Rydberg blockade on a 5×3 array, at detuning Δ = 0

15 atoms sit on a square grid of spacing 1:
  1  2  3
  4  5  6
  7  8  9
 10 11 12
 13 14 15
A radius of 2.1 blockades 52 pairs. No such pair may be doubly excited. In units of half the Rabi frequency, H = −Σ σˣᵢ − Δk on the allowed configurations, where k counts excited atoms and Δ = 0. Bound the lowest energy E₀.

Bounds, including those on Hψ/ψ, ⟨k⟩ and the cliques' levels, are rounded outwards (lower ones down, upper ones up). Widths come from the printed bounds.

Keeping the blockade only inside the cliques {1,2,3,5}, {4,7,8,10}, {6,9,12}, {11,13,14,15} enlarges the space, which can only lower the energy. Each clique is then a superatom whose drive grows as √size, with lowest level −√4 = −2 and −√3 > −1.733, so E₀ ≥ −3×2 − 1.733 = −7.733.

Off-diagonal elements are ≤ 0, so E₀ ≥ min Hψ/ψ for any ψ > 0 (Barta). The N(k) configurations with k excitations leave at most F(k) atoms free to be excited. Take ψ = 0.52ᵏ. Then Hψ/ψ (last column) is lowest for an excited set that leaves the most free:
k | N | such a set | its free atoms | F | −k/0.52 − 0.52F ≥
0 | 1 | {} | {1…15} | 15 | −7.8
1 | 15 | {1} | {6,8…15} | 9 | −6.61
2 | 53 | {1,6} | {10,11,13,14,15} | 5 | −6.45
3 | 40 | {1,6,10} | {15} | 1 | −6.29
4 | 2 | {1,6,10,15} | {} | 0 | −7.7
So this ψ gives E₀ ≥ −7.80. From above, ψ = 0.4ᵏ weights the rows by N×0.16ᵏ ≈ 1, 2.40, 1.36, 0.164, 0.00131. The unrounded weights give ⟨k⟩ ≥ 1.139, so E₀ ≤ −(2/0.4)⟨k⟩ ≤ −5.69.

Now let ψ be any function of k. Barta gives E₀ ≥ −6.63 if every ratio r(k) = ψ(k+1)/ψ(k) has F(k)r(k) ≤ 6.63 − k/r(k−1). Rounding each down:
  r(0) = 6.63/15 → 0.442
  r(1) = (6.63 − 1/0.442)/9 → 0.485
  r(2) = (6.63 − 2/0.485)/5 → 0.501
  r(3) = (6.63 − 3/0.501)/1 → 0.641
and finally 6.63 − 4/0.641 ≈ 0.39 ≥ 0. This is a tridiagonal eigenproblem with squared off-diagonals (k+1)F(k) = 15, 18, 15, 4. Rayleigh's upper bound replaces F(k) by its mean (k+1)N(k+1)/N(k), giving 15, 2²×53/15 ≈ 14.1, 3²×40/53 ≈ 6.79, 4²×2/40 ≈ 0.800.

Or each excited atom brings its own factor:
atoms | neighbours | factor | true occupation ≈
1, 3, 13, 15 | 1: {2,3,4,5,7} | 0.59 | 0.13
2, 14 | 2: {1,3,4,5,6,8} | 0.48 | 0.08
4, 6, 10, 12 | 4: {1,2,5,6,7,8,10} | 0.55 | 0.09
7, 9 | 7: {1,4,5,8,9,10,11,13} | 0.34 | 0.07
5, 11 | 5: {1,2,3,4,6,7,8,9,11} | 0.28 | 0.03
8 | 8: {2,4,5,6,7,9,10,11,12,14} | 0.28 | 0.04
Of the 111 configurations, none is worse than the first of these three:
  {2,7,14} excited, none free: −2/0.48 − 1/0.34 ≥ −7.108
  {3,4,11} excited, none free: −1/0.59 − 1/0.55 − 1/0.28 ≥ −7.085
  none excited, all free: −4×0.59 − 2×0.48 − 4×0.55 − 3×0.28 − 2×0.34 ≥ −7.040
So E₀ ≥ −7.108, against −7.80 with one factor.

Barta's and Rayleigh's bounds, each optimized separately, with parameters counted after symmetry and widths relative to the 5.8221 that driving provably gains:
  ψ(k), from the two tridiagonal eigenvalues (4 parameters): [−6.6228, −5.7378], 15%
  a factor per excited atom (6 parameters): [−7.0447, −5.7826], 22%
  × a function of k (9 parameters): [−6.2452, −5.8026], 7.6%
  × a factor per free atom (15 parameters): [−5.8781, −5.8211], 0.98%
  × pair factors at distance 2 in the blockade graph (26 parameters): [−5.8424, −5.8216], 0.36%
  eigenvector (all 111 configurations): [−5.8222, −5.8221]

Elsewhere ψ(k) gives [−2.94, −2.77] at Δ = −4, [−10.83, −9.20] at Δ = 2 and [−80.21, −80.04] at Δ = 20. For large Δ the ends approach −4Δ − 4/Δ and −4Δ − 0.800/Δ.